Bound states of a waveguide link with two leads

· · · · A B
← C · · D E
· F G H I ·
← J · K · ·

A to K are unit squares. Each arrow continues its row or column to infinity. With hard walls, bound the eigenvalues λₙ of −∇² below the continuum.

Bounds are rounded outwards (lower ones down, upper ones up). Gaps and binding energies come from the printed numbers.

The leads are 1 wide, so the continuum's edge is π² = 9.869604. Hersch's method gives each shared border its own number p, and adds p∫ψ² over that border to the energy on one side and −p∫ψ² on the other, which changes nothing in total. Each piece then separates into intervals with these Robin coefficients at their ends (∞ at walls), and λ₁ is at least the lowest piece's level. The table gives each interval's two coefficients and its ground state, with rounded constants and coordinates measured within the piece, and adds up the exact levels, each rounded down.

piece | x ends: ground state | y ends: ground state | level ≥
A | (∞, −0.1): sin(1.50x) | (−0.2, ∞): sin(1.43(1−y)) | 2.26 + 2.05 = 4.31
B | (0.1, ∞): sin(1.63(1−x)) | (−0.3, ∞): sin(1.35(1−y)) | 2.66 + 1.82 = 4.48
C | (2.34, ∞): sin(2.35(1−x)) | (−1.3, ∞): sinh(0.978(1−y)) | 5.53 − 0.96 = 4.57
D | (∞, 0.5): sin(1.84x) | (1, 0.2): cos(0.990y − 0.79) | 3.37 + 0.97 = 4.34
E | (−0.5, ∞): sin(1.17(1−x)) | (∞, 0.3): sin(1.74y) | 1.35 + 3.03 = 4.38
F | (∞, −0.1): sin(1.50x) | (1.3, 1.3): cos(1.46y − 0.73) | 2.26 + 2.12 = 4.38
G | (0.1, −2.3): cosh(2.34x + 0.043) | (∞, ∞): sin(πy) | −5.48 + 9.86 = 4.38
H | (2.3, −1.2): sinh(1.11x + 0.53) | (2.4, ∞): sin(2.36(1−y)) | −1.24 + 5.58 = 4.34
I | (1.2, ∞): sin(2.09(1−x)) | (∞, −1): y | 4.37
J | (2.34, ∞): sin(2.35(1−x)) | (∞, −1.3): sinh(0.978y) | 5.53 − 0.96 = 4.57
K | (∞, ∞): sin(πx) | (∞, −2.4): sinh(2.36y) | 9.86 − 5.56 = 4.30

The leads at C and J, with p = −2.34, have π² − 2.34² ≥ 4.39. So λ₁ ≥ 4.30.

Cutting off a lead 1.5 widths down with a Robin wall of coefficient κ leaves a tail that costs at least its threshold minus κ². So λₙ is at least the smaller of that and the cut region's n-th level, which finite elements bound by Lehmann–Goerisch. The same functions, with tails that decay at the rate κ, give upper bounds. Binding is the edge minus the upper bound.

n | κ | lower | upper | binding/edge | gap/binding
1 | 2.278 | 4.67699 | 4.67701 | 52.6% | 0.00039%
2 | 1.592 | 7.33414 | 7.33430 | 25.7% | 0.0063%
3 | 1.426 | 7.83512 | 7.83533 | 20.6% | 0.010%
4 | 0.4964 | 9.62294 | 9.62309 | 2.50% | 0.061%

Neumann cuts at the arrows' tails leave level 5 at or above 9.988, so exactly four levels lie below the edge. The maps give the trial probabilities in percent (uncertified), with the sign of ψ, or ± where both signs matter.

n = 1, with under 1% in the leads:
 ·  ·  · 22 21
<1  ·  · 31 24
<1 <1 <1  2  ·
<1  · <1  ·  ·

n = 2, with 4% in the leads:
  ·   ·   ·  <1  <1
+12   ·   ·  <1  <1
+41 +14 +12  +3   ·
+12   ·  +2   ·   ·

n = 3, with 2% in the leads:
  ·   ·   ·  −1  −2
 −4   ·   ·  +3  ±1
−11  ±3 +42 +19   ·
 −4   ·  +8   ·   ·

n = 4, with 53% in the leads:
  ·   ·   ·  <1  <1
+21   ·   ·  <1  <1
 ±5  <1  <1  <1   ·
−21   ·  <1   ·   ·